Local energies for Rydberg atoms with blockade on a graph of six sites and seven bonds

The bonds ⟨ij⟩ are 1–2, 1–3, 2–3, 3–4, 4–5, 4–6, 5–6. Each atom is 0 or 1 (excited, at energy δ), and bonded atoms are never both excited. Each allowed flip has amplitude −g. Enclose the lowest eigenvalue E₀ for
  (a) g = 1; δ = 1
  (b) g = 2 on sites 3, 4 and 1 elsewhere; δ = −3 on sites 3, 4 and −1 elsewhere
  (c) g = 1; δ = −4

Bounds are rounded outwards (lower ones down, upper ones up). Percentages come from the rounded numbers as printed.

(a) No off-diagonal element is positive, so by Perron–Frobenius some ground state is nonnegative and has every symmetry. Up to the site permutations (1 5 2 6)(3 4) and (1 2), the amplitudes (with their weights) are ψ₁ on 000000 (1), ψ₂ on 100000 (4), ψ₃ on 001000 (2), ψ₄ on 100100 (4), ψ₅ on 100010 (4). The weight w counts the configurations that share an amplitude. H is symmetric for the squared norm Σ wψ², and ⟨H⟩ = Σ wψ(Hψ)/Σ wψ². On the amplitudes, H acts as
  (Hψ)₁ = −4ψ₂ − 2ψ₃
  (Hψ)₂ = −ψ₁ + ψ₂ − ψ₄ − 2ψ₅
  (Hψ)₃ = −ψ₁ + ψ₃ − 2ψ₄
  (Hψ)₄ = −ψ₂ − ψ₃ + 2ψ₄
  (Hψ)₅ = −2ψ₂ + 2ψ₅
The row sums are −6, −3, −2, 0, 0, so E₀ ≥ −6 (Gershgorin).

For any positive ψ, the lowest level is a weighted average of the entry-by-entry ratios Hψ/ψ, as the overlap of ψ with that nonnegative ground state shows. So the least ratio is a lower bound (Barta), while ⟨H⟩ is an upper bound. ψ = (4, 2, 2, 1, 1) gives Hψ = (−12, −5, −4, −2, −2), with ratios −3, −2.5, −2, −2, −2. The least gives E₀ ≥ −3, and ⟨H⟩ = (−48 − 40 − 16 − 8 − 8)/(16 + 16 + 8 + 4 + 4) = −5/2 = −2.5.

ψ = (20, 9, 8, 4, 4) gives Hψ = (−52, −23, −20, −9, −10), with ratios of about −2.6, −2.56, −2.5, −2.25, −2.5. The least gives E₀ ≥ −13/5 = −2.6, and ⟨H⟩ = (−1040 − 828 − 320 − 144 − 160)/(400 + 324 + 128 + 64 + 64) = −89/35 ≤ −2.5428.

ψ = (65, 29, 25, 12, 13) gives Hψ = (−166, −74, −64, −30, −32), with ratios of about −2.55, −2.55, −2.56, −2.5, −2.46. The least gives E₀ ≥ −2.56, and ⟨H⟩ = (−10790 − 8584 − 3200 − 1440 − 1664)/(4225 + 3364 + 1250 + 576 + 676) ≤ −2.5446.

Hence −2.56 ≤ E₀ ≤ −2.5446, a gap of 0.61% of the trial energy's depth below the best unsymmetrized configuration (at 0). Numerically (uncertified) E₀ ≈ −2.5448, so the lower bound has 99% of the slack.

(b) Now
  (Hψ)₁ = −4ψ₂ − 4ψ₃
  (Hψ)₂ = −ψ₁ − ψ₂ − 2ψ₄ − 2ψ₅
  (Hψ)₃ = −2ψ₁ − 3ψ₃ − 2ψ₄
  (Hψ)₄ = −2ψ₂ − ψ₃ − 4ψ₄
  (Hψ)₅ = −2ψ₂ − 2ψ₅
The row sums are −8, −6, −7, −7, −4, so E₀ ≥ −8.

ψ = (5, 3, 5, 4, 2) gives Hψ = (−32, −20, −33, −27, −10), with ratios of about −6.4, −6.67, −6.6, −6.75, −5. The least gives E₀ ≥ −27/4 = −6.75, and ⟨H⟩ = (−160 − 240 − 330 − 432 − 80)/(25 + 36 + 50 + 64 + 16) = −1242/191 ≤ −6.5026.

ψ = (16, 9, 16, 13, 4) gives Hψ = (−100, −59, −106, −86, −26), with ratios of about −6.25, −6.56, −6.625, −6.62, −6.5. The least gives E₀ ≥ −53/8 = −6.625, and ⟨H⟩ = (−1600 − 2124 − 3392 − 4472 − 416)/(256 + 324 + 512 + 676 + 64) = −3001/458 ≤ −6.5524.

ψ = (78, 46, 82, 68, 21) gives Hψ = (−512, −302, −538, −446, −134), with ratios of about −6.56, −6.57, −6.56, −6.56, −6.38. The least gives E₀ ≥ −151/23 ≥ −6.5653, and ⟨H⟩ = (−39936 − 55568 − 88232 − 121312 − 11256)/(6084 + 8464 + 13448 + 18496 + 1764) ≤ −6.5547.

Hence −6.5653 ≤ E₀ ≤ −6.5547, a gap of 0.41% of the trial energy's depth below the best unsymmetrized configuration (at −4). Numerically E₀ ≈ −6.5550, so the lower bound has 97% of the slack.

(c) Now
  (Hψ)₁ = −4ψ₂ − 2ψ₃
  (Hψ)₂ = −ψ₁ − 4ψ₂ − ψ₄ − 2ψ₅
  (Hψ)₃ = −ψ₁ − 4ψ₃ − 2ψ₄
  (Hψ)₄ = −ψ₂ − ψ₃ − 8ψ₄
  (Hψ)₅ = −2ψ₂ − 8ψ₅
The row sums are −6, −8, −7, −10, −10, so E₀ ≥ −10.

ψ = (2, 3, 2, 4, 5) gives Hψ = (−16, −28, −18, −37, −46), with ratios of about −8, −9.33, −9, −9.25, −9.2. The least gives E₀ ≥ −28/3 ≥ −9.3334, and ⟨H⟩ = (−32 − 336 − 72 − 592 − 920)/(4 + 36 + 8 + 64 + 100) = −488/53 ≤ −9.2075.

ψ = (6, 10, 7, 14, 16) gives Hψ = (−54, −92, −62, −129, −148), with ratios of about −9, −9.2, −8.86, −9.21, −9.25. The least gives E₀ ≥ −37/4 = −9.25, and ⟨H⟩ = (−324 − 3680 − 868 − 7224 − 9472)/(36 + 400 + 98 + 784 + 1024) ≤ −9.2092.

ψ = (26, 45, 28, 60, 74) gives Hψ = (−236, −414, −258, −553, −682), with ratios of about −9.08, −9.2, −9.21, −9.22, −9.22. The least gives E₀ ≥ −553/60 ≥ −9.2167, and ⟨H⟩ = (−6136 − 74520 − 14448 − 132720 − 201872)/(676 + 8100 + 1568 + 14400 + 21904) ≤ −9.2114.

Hence −9.2167 ≤ E₀ ≤ −9.2114, a gap of 0.44% of the trial energy's depth below the best unsymmetrized configuration (at −8). Numerically E₀ ≈ −9.21150, so the lower bound has 98% of the slack.